The second D level of three bosons on a centre of charge 4, by projecting the repulsion

Three identical spinless bosons of unit mass and charge −1 move around a fixed charge Z = 4. In the continuum and in atomic units, H = Σᵢ(pᵢ²/2 − 4/rᵢ) + Σᵢ<ⱼ 1/rᵢⱼ. The sector D has L = 2 and even parity, with multiplets at E₁ ≤ E₂ ≤ …. Enclose E₂.

Bounds and ranges are rounded outwards (lower ends down, upper ends up), with the blocks' levels rounded down. The shares kept and each step's gap come from the printed numbers.

Without repulsion the orbitals lie at −8/n², and D begins with 1s²3d at −16.889; 1s²4d at −16.5; 1s²5d at −16.32. So E₂ ≥ −16.5. As Z → ∞ the second level becomes 1s²4d. The hydrogenic Slater integrals of 1s²4d, in units of Z, are F⁰ = 5/8 for 1s²; F⁰ = 121973/1953125, G² = 32192/48828125 for 1s4d.

For a projector P on pair functions, Cauchy–Schwarz gives 1/r₁₂ ≥ P(P r₁₂ P)⁻¹P (Bazley). With a single function this replaces ⟨1/r₁₂⟩ by 1/⟨r₁₂⟩. At Z = 4 the three pairs of 1s²4d D are:
pair | number | ⟨1/r₁₂⟩ | ⟨r₁₂⟩ | share kept
1s² S | 1 | F⁰ = 2.500 | 0.5469 | 73%
1s4d D | 2 | F⁰ + G²/5 = 0.2503 | 5.265 | 76%
Summed over pairs, that keeps 2.21 of a repulsion of 3.00.

Let P cover all pairs from 1s, 3d–4d, so that a boson outside this set feels no repulsion. Lower all omitted orbitals of each l to the first of them, written for instance ≥5d (Fox). This comparison Hamiltonian splits into blocks. The inner block, with all three in the set, has 13 states, starting at −14.396 and −14.143. The others have infinitely degenerate levels. Here are the lowest few, one for each symmetry of the core, which is named by its largest component:
1s² S + ≥5d: −14.172 − 8/25 ≥ −14.492
1s + ≥2p, ≥2p: −8.000 − 8/4 − 8/4 ≥ −12.000
The first undercuts −14.143, so E₂ ≥ −14.492.

Next we add hydrogenic shells or compact orbitals r^(l+j) exp(−8r), j = 0, 1, …, whose one-boson levels are also replaced by lower bounds. Compact (1,1) means one s and one p in all. At each step E₂ lies above the lesser of the two block columns, and below full CI in the same orbitals, all verified in interval arithmetic. Gaps are relative to 2.721, the best CI energy's rise above −16.5, and times leave out the integrals and the other moves.
step | added | states | inner block's second level | lowest other block | CI | gap | seconds | other moves tried, and their gaps
1 | 1s, 3d–4d | 13 | −14.143 | S + ≥5d at −14.492 | −13.278 | 45% | 0.04 | –
2 | 5d–6d | 74 | −14.298 | S + ≥7d at −14.336 | −13.624 | 26% | 0.02 | compact (1,1): 31%
3 | compact (1,1) | 102 | −13.990 | S + ≥7d at −14.027 | −13.687 | 12% | 0.02 | 7d: 25%
4 | compact (2,2,1) | 234 | −13.867 | S + ≥7d at −13.904 | −13.751 | 5.6% | 0.06 | 7d: 11%
5 | compact (3,3,2,1) | 542 | −13.830 | S + ≥7d at −13.868 | −13.772 | 3.5% | 0.06 | 7d: 4.3%
6 | 7d | 719 | −13.830 | S + ≥8d at −13.829 | −13.772 | 2.1% | 0.07 | compact (5,4,3,2): 2.8%
7 | compact (5,4,3,2) | 1454 | −13.816 | S + ≥8d at −13.815 | −13.779 | 1.4% | 0.08 | 8d: 2.1%; 4f: 2.1%
8 | compact (7,6,5,4,3) | 5254 | −13.805 | S + ≥8d at −13.804 | −13.779 | 0.96% | 0.3 | 8d: 1.4%; 4f: 1.4%
9 | 4f | 5875 | −13.805 | S + ≥8d at −13.804 | −13.779 | 0.96% | 1.2 | 8d: 0.96%
Step 2 moves the limiting block's ≥5d to ≥7d, worth 8(1/25 − 1/49) = 0.157, and the bound, now set by S + ≥7d, gains 0.156. Step 6 moves the limiting block's ≥7d to ≥8d, worth 8(1/49 − 1/64) = 0.0383, and the bound, now set by the inner block, gains 0.038. Thus −13.805 ≤ E₂ ≤ −13.779, from step 9.

These diagnostics are uncertified, and use unrounded values. The last CI state's repulsion of 2.44 comes mainly from the pair symmetries below. The fourth column is the share that the projection misses in each step's own CI state. The last is how far the second inner level, whichever state that then is, falls if this symmetry's repulsion is dropped.
symmetry | pairs | repulsion | missed at steps 1–9 | fall
S | 1.00 | 2.19 | 27%, 27%, 6.4%, 2.8%, 1.9%, 1.9%, 1.5%, 1.0%, 1.0% | 2.32
D | 2.00 | 0.249 | 21%, 0.51%, 0.52%, 0.52%, 0.48%, 0.48%, 0.45%, 0.34%, 0.29% | 0.374
In all 0.024 is missed, 97% of it in S pairs, against a last gap of 0.026. Traces aside, the CI state (in brackets, the inner block's) has 1.998 (1.998) s, 0.002 (0.002) p and 1.000 (1.000) d bosons, and in unscreened orbitals it includes 69% (69%) 1s²5d, 16% (15%) 1s²6d, 11% (12%) 1s²3d and 2.1% (2.6%) 1s²4d.

The D continuum starts at the lowest S level of two bosons, which a separate calculation puts in [−13.656, −13.655]. So E₂ is bound by 0.123 to 0.150. Step 9's other eigenvalues put E₁ in [−13.903, −13.877]. With the inner block's next level in place of its second, the best step gives only E₃ ≥ −13.804, which proves no gap above E₂.

Beyond first order, Δ = E₂ + (33/32)Z² − 0.75016Z lies in [−0.306, −0.279]. Projection and CI at other charges give:
Z = 6 (1s, 3d–7d + 25 compact): E₂ in [−32.951, −32.903], Δ in [−0.327, −0.278]
Z = 10 (1s, 3d–8d + 25 compact): E₂ in [−96.001, −95.894], Δ in [−0.378, −0.270]